Frustrating spins 1 and 7/2 on a bow tie

Sites 1, 2 have spin s = 1; sites 3, 4, 5 have spin s = 7/2. H = Σ J Sᵢ·Sⱼ over 6 bonds:
J = 4 on 1–3, 1–4, 1–5
J = 3 on 1–2
J = x on 2–3, 4–5
As x rises from 0, bound the first point x* at which the ground state's total spin changes.

Bounds are rounded outwards (lower ones down, upper ones up), and the intercepts and slopes of the states' lines are rounded up. Percentages come from the printed bounds.

Write H = A + xB. For x ≤ 0, Lieb–Mattis applies to the sublattices {1} and {2,3,4,5}, of spins 1 and 1 + 3×7/2 = 23/2, so S = 21/2. Let E be the lowest energy with S = 21/2, and F that of the other 12 sectors. Certified diagonalization (<0.1 s) gives, at x = 0:
S | multiplets | energy ≥ | slope ⟨B⟩ ≤
13/2 | 45 | −35.001 | −4.661
15/2 | 36 | −39.001 | 1.382
17/2 | 27 | −43.001 | 8.417
19/2 | 18 | −45.929 | 11.915
21/2 | 10 | −48.934 | 15.749
23/2 | 4 | −3.935 | 15.749
25/2 | 1 | 44.999 | 15.751
The 6 sectors left out have energy ≥ −31.001.

Split B into solvable pieces:
  S₂·S₃ ≥ −1×(7/2 + 1) = −4.5
  S₄·S₅ ≥ −(7/2)×(7/2 + 1) = −15.75
So B ≥ −4.5 − 15.75 = −20.25. By Weyl, F ≥ −45.929 − 20.25x while E's state at x = 0 gives E ≤ −48.933 + 15.749x, so x* ≥ 3.004/35.999 ≥ 0.0834.

E and F are concave, so they lie above their chords and below their states' lines ⟨A⟩ + x⟨B⟩. The spin holds while one of E's lines is under F's chords, and has changed once one of F's lines is under E's chords. A coarse scan first finds the spin changed at x = 1.5, so start there.
x = 1.5: E ≥ −25.312 with line −48.932 + 15.748x, and F ≥ −48.775 (S = 7/2) with line −22.917 − 17.237x.
  −48.933 + 15.749x minus F's chord is −3.004 at 0 and 23.4655 at 1.5, so x* ≥ 1.5×3.004/26.4695 ≥ 0.17.
  S = 19/2's line from x = 0, −45.928 + 11.915x, minus E's chord is 3.006 at 0 and −2.7435 at 1.5, so x* ≤ 1.5×3.006/5.7495 ≤ 0.79.
x = 0.5: E ≥ −41.06 with line −48.933 + 15.749x, and F ≥ −40.553 (S = 19/2) with line −44.926 + 8.748x.
  [0, 0.5] is safe: at worst, at 0.5, −41.058 < −40.553.
  −48.933 + 15.749x minus F's chord is −0.5055 at 0.5 and 23.4655 at 1.5, so x* ≥ 0.5 + 1×0.5055/23.971 ≥ 0.521.
  −44.926 + 8.748x minus E's chord is 0.508 at 0.5 and −6.492 at 1.5, so x* ≤ 0.5 + 1×0.508/7 ≤ 0.573.
x = 0.6: E ≥ −39.485 with line −48.933 + 15.749x, and F ≥ −39.679 (S = 19/2) with line −44.926 + 8.748x.
  −48.933 + 15.749x minus F's chord is −0.5055 at 0.5 and 0.1954 at 0.6, so x* ≥ 0.5 + 0.1×0.5055/0.7009 ≥ 0.5721.
  −44.926 + 8.748x minus E's chord is 0.508 at 0.5 and −0.1922 at 0.6, so x* ≤ 0.5 + 0.1×0.508/0.7002 ≤ 0.5726.

So 0.5721 ≤ x* ≤ 0.5726. The width is 0.087% of the lower end, and Weyl's bound reached 15% of that end. To first order in x, S = 13/2 would cross at (−35.001 + 48.934)/(15.749 + 4.661) ≈ 0.683. Classical spins start to cant near 0.571. Further diagonalization finds a ground state with S = 19/2 at x = 0.574; S = 7/2 at x = 1.5; S = 5/2 at x = 3; S = 3/2 at x = 4.5, 6, 9, 15 and 30.